Anisotropic two-mode Rabi model with a Kerr term and a cross-Kerr term: lowest level of a sector

A doublet (σz = ±1, σ₊ = σ₋† = |↑⟩⟨↓|) couples to untruncated oscillators a and b. In units of a's quantum,
H = a†a + b†b + σz + 0.02a†²a² + 0.25a†a b†b + 0.25(abσ₊ + a†b†σ₋) + 0.1(a†b†σ₊ + abσ₋).
Enclose the lowest energy E among the states that H connects to |0,0,↓⟩ (no quanta in a, none in b).

Bounds are rounded outwards (lower ones down, upper ones up). Gaps, misses and percentage errors come from the printed numbers.

abσ₊ annihilates |0,0,↓⟩, and a†b†σ₊ and a†b†σ₋ alternately generate |0,0,↓⟩, |1,1,↑⟩, |2,2,↓⟩, |3,3,↑⟩, |4,4,↓⟩, …. In this chain d(n) = ⟨n|H|n⟩ and β(n) = ⟨n−1|H|n⟩², counting sites from 0.
|2j,2j,↓⟩: d(2j) = 2j + 2j − 1 + 0.02(2j)(2j−1) + 0.25(2j)² = 1.08j² + 3.96j − 1, β(2j) = 0.0625(2j)².
|2j+1,2j+1,↑⟩: d(2j+1) = (2j+1) + (2j+1) + 1 + 0.02(2j+1)(2j) + 0.25(2j+1)² = 1.08j² + 5.04j + 3.25, β(2j+1) = 0.01(2j+1)².
Thus d = −1, 3.25, 4.04, 9.37, 11.24, 17.65, 20.6, 28.09, … and β = 0, 0.01, 0.25, 0.09, 1, 0.25, 2.25, 0.49, ….

For any weight q > 0, a link can lower the energy by at most qψ(n)² + (β/q)ψ(n−1)², by a completed square. So H ≥ diag R, with R(n) = d(n) − q(n) − β(n+1)/q(n+1) and q(0) = 0. The weights q(2j) = 2j and q(2j+1) = 3.2(2j+1) give
R(2j) = 1.08j² + 3.96j − 1 − 2j − 0.003125(2j+1) = 1.08j² + 1.95375j − 1.003125,
R(2j+1) = 1.08j² + 5.04j + 3.25 − 3.2(2j+1) − 0.0625(2j+2) = 1.08j² − 1.485j − 0.075.
So R = −1.003125, −0.075, 2.030625, −0.48, 7.224375, … and E ≥ R(0) = −1.003125.

Now keep sites 0 to 3 exact. For the tail, q(2j) = 2.5(2j) and q(2j+1) = 2.5(2j+1) give
R(2j) = 1.08j² + 3.96j − 1 − 2.5(2j) − 0.004(2j+1) = 1.08j² − 1.048j − 1.004,
R(2j+1) = 1.08j² + 5.04j + 3.25 − 2.5(2j+1) − 0.025(2j+2) = 1.08j² − 0.01j + 0.7.
Beyond site 3, R(n) ≥ R(4) = 1.22 ≥ x = −1.0025, so there the pivots of H − x, eliminated inwards by p(n) = d(n) − x − β(n+1)/p(n+1), are at least q(n). From q(4) = 10, rounding down:
p(3): 10.3725 − 1/10 → 10.2725
p(2): 5.0425 − 0.09/10.2725 → 5.0337
p(1): 4.2525 − 0.25/5.0337 → 4.2028
p(0): 0.0025 − 0.01/4.2028 → 0.0001
All are positive, so E ≥ −1.0025. The state ψ = (50, −1) has Σψ² = 2501 and Σdψ² = −2500 + 3.25 = −2496.75, and the links subtract 2(50√0.01) ≥ 10, so ⟨H⟩ ≤ (−2496.75 − 10)/2501 ≤ −1.0022.

The coupling lowers the level by S = d(0) − E ≈ 0.00238. Each row is a separate certificate, whose pivots keep more digits than the worked ones.
last site kept | lower (pivots) | upper (chain cut there) | gap/S | time
1 | −1.002380 | −1.002351 | 0.012 | 4 ms
2 | −1.002379434 | −1.002379366 | 2.9e-5 | 4 ms
3 | −1.0023794152 | −1.0023794147 | 2.1e-7 | 4 ms

The bound −1.003125 misses by 31% of S, of which 73% is ⟨R⟩ − R(0) and 27% the dropped squares. Uncertified, ⟨a†a⟩ ≈ 5.77e-4, ⟨b†b⟩ ≈ 5.77e-4 and ⟨σz⟩ ≈ −0.999.

Second-order perturbation theory about site 0 gives −1 − 0.01/4.25 ≈ −1.0023529, which is too high by 1.1% of S. Fourth order adds (0.01/4.25²)(0.01/4.25 − 0.25/5.04) ≈ −0.0000262, and the sum, −1.0023791, is too high by 0.013% of S. Without the odd links (rotating-wave approximation) the lowest level is the unpaired |0,0,↓⟩, at −1, which is too high by 100% of S.

With the couplings scaled by λ, new round weights, and the miss and S taken from each row's upper bound:
λ | bound from the least R | E | its miss/S
0.25 | −1.000250 | [−1.000148, −1.000147] | 70%
0.5 | −1.001000 | [−1.000590, −1.000589] | 70%
1.5 | −1.00750 | [−1.00544, −1.00543] | 38%
2 | −1.01250 | [−1.00986, −1.00985] | 27%
3 | −1.0360 | [−1.0236, −1.0235] | 53%